Spin conditions in density-matrix bounds: trans-1,2-diaminoethylene (H₂NCHCHNH₂) with C1–H1 at 1.3 Å, (4e, 4o)

The model geometry is Ci, with these bond lengths in Å: C1–N1, C2–N2 1.40; C1–C2 1.33; C1–H1, C2–H4 1.08; N1–H2, N2–H5 1.01; N1–H3, N2–H6 1.01. Angles: C2–C1–N1 125°, H1–C1–N1 114°, H2–N1–C1 112°, H3–N1–C1 113°. Dihedrals: C2–C1–N1–H2 −15°, H3–N1–C1–C2 −141°, H4–C2–C1–N1 4°, N2–C2–C1–N1 180°, H1–C1–N1–H2 about 169°. From there C1–H1 is set to 1.3 Å, the pieces moving rigidly. H is the Coulomb Hamiltonian of 4 electrons in the 4 natural orbitals of a CASSCF/6-31G solution, averaged equally over triplet and singlet, with 14 inner orbitals kept full. This finite model is defined by its integrals in double precision, and its lower bounds say nothing about the continuum.

Orbitals (main atomic weights):
1: σ(C1–H1); H1 1s 47%, C1 2p 39%
2: mixed; C1 2p 41%, C2 2p 41%
3: π*(C1–C2); C1 2p 45%, C2 2p 44%
4: σ*(C1–H1); H1 1s 52%, C1 2p 28%

The determinant Φ with occupations |2110⟩ and unpaired spins up lies at −187.8514 hartree. E is H's lowest triplet eigenvalue, in millihartree (mEh) from there, and −E will be called the correlation energy. How much does each way of imposing the spin tighten the lower bound, and can the bounds order the triplet and the singlet of this H?

Energy bounds are rounded outwards (lower ones down, upper ones up). The gaps and percentages that follow come from the printed numbers, and are rounded up where marked ≤.

⟨H⟩ is linear in the one- and two-electron density matrices (the moments), so its minimum under conditions that every state obeys is a lower bound, here certified in interval arithmetic. The minimizing moments are called the optimum. With annihilators a, occupations n = a†a and their total N, ⟨B†B⟩ ≥ 0 for any linear combination B of monomials aa (D), a†a† (Q) or a†a (G). For aaa (T1) or a†aa (T2), the three-electron terms cancel in ⟨B†B + BB†⟩ ≥ 0. T2′ is ⟨B†B + CC†⟩ ≥ 0, where C is of type a†aa and B adds single annihilators to it.

Full CI (15 triplet functions) gives a state Ψ with the leading weights |2110⟩ 0.976, |0112⟩ 0.017, |1111⟩ 0.0038, |1201⟩ 0.0023, |1021⟩ 0.00052 and occupations 1.959, 1.002, 0.998, 0.041. Ψ proves E ≤ −24.983 and is numerically exact, so a lower bound's gap to that is its own slack. The lowest singlet (led by |2200⟩ 0.934, |2020⟩ 0.045) is at most −179.000 and the lowest quintet (led by |1111⟩ 1.00) is at most 405.7.

With only ⟨X(N − 4)⟩ = 0, for X = 1 or a†a, every spin is admitted, so the singlet caps the bound at −179.000. ⟨X(S_z − 1)⟩ = 0 admits every S ≥ 1. ⟨S²⟩ = 2 on spin-averaged moments admits mixtures, such as 2/3 singlet and 1/3 quintet (2/3×0 + 1/3×6 = 2). Those trial states give 2/3×(−179.000) + 1/3×405.7 ≈ 15.9, which is above E, so this mixture does no harm. One can also fix ⟨S²⟩ together with any S_z of the triplet. In the top component, S_z = 1, which is Ψ's and has 3 ↑ and 1 ↓ electrons, ⟨S₋S₊⟩ = 2 − 1×2 = 0, so ⟨XS₊⟩ = 0 as well.

Lower bounds on E, with gaps over the correlation energy:
imposed | moments | DQG | DQG+T1 | DQG+T1+T2′ | seconds | ⟨S²⟩ at DQG
no spin | 86 | −181.1 (625%) | −179.1 (617%) | −179.1 (617%) | 0.03/0.04/0.1 | 0.00
S², averaged | 86 | −33.71 (35%) | −25.226 (0.97%) | −25.122 (0.56%) | 0.03/0.04/0.1 | 2.00
S_z = 1 alone | 198 | −24.984 (≤ 0.0041%) | −24.984 (≤ 0.0041%) | −24.984 (≤ 0.0041%) | 0.05/0.06/0.3 | 2.00
S², S_z = 0 | 198 | −33.34 (33%) | −25.122 (0.56%) | −25.081 (0.39%) | 0.07/0.09/0.4 | 2.00
S², S_z = 1, S₊ | 198 | −24.984 (≤ 0.0041%) | −24.984 (≤ 0.0041%) | −24.984 (≤ 0.0041%) | 0.07/0.1/0.3 | 2.00

The top component closes 99.99% of the averaged DQG gap. In a true triplet, the projection theorem gives that component's n↑, n↓ = n/2 ± 1/2 ⟨s·S⟩ for an orbital with occupation n and spin s. At the DQG optima (uncertified):
orbital | n↑, n↓ in Ψ | top component | averaged n | averaged ⟨s·S⟩ | implied n↑, n↓
1 | 0.982, 0.977 | 0.982, 0.977 | 1.930 | 0.033 | 0.982, 0.949
2 | 0.999, 0.003 | 0.999, 0.003 | 1.057 | 0.968 | 1.013, 0.045
3 | 0.997, 0.002 | 0.997, 0.002 | 0.943 | 0.966 | 0.955, −0.012
4 | 0.023, 0.018 | 0.023, 0.018 | 0.070 | 0.033 | 0.052, 0.019
No triplet has n₂↑ = 1.013 or n₃↓ = −0.012.

With averaged moments, the DQG optimum violates T1, for example on orbitals 1 [σ(C1–H1)], 2 [mixed] and 4 [σ*(C1–H1)]. For B = a₄↑a₂↓a₁↑ (braces are anticommutators), {B†, B} = n₁↑n₂↓n₄↑ + (1−n₁↑)(1−n₂↓)(1−n₄↑) = 1 − n₁↑ − n₂↓ − n₄↑ + n₁↑n₂↓ + n₁↑n₄↑ + n₂↓n₄↑ has the mean 0.003 in the averaged Ψ, but −0.009 in that optimum.

The singlet is bounded with averaged moments and ⟨S²⟩ = 0. With the top component's bounds and the two trial energies, that encloses its height above the triplet.
conditions | singlet ≥ | at least | at most
DQG | −181.08 | −181.08 − (−24.983) = −156.097 | −179.000 − (−24.984) = −154.016
DQG+T1 | −179.080 | −179.080 − (−24.983) = −154.097 | −179.000 − (−24.984) = −154.016
DQG+T1+T2′ | −179.013 | −179.013 − (−24.983) = −154.030 | −179.000 − (−24.984) = −154.016
DQG proves that the singlet is the lower of the two in these orbitals, and the last rung pins the splitting to a width of 0.014, or 0.0091% of the trial energies' difference.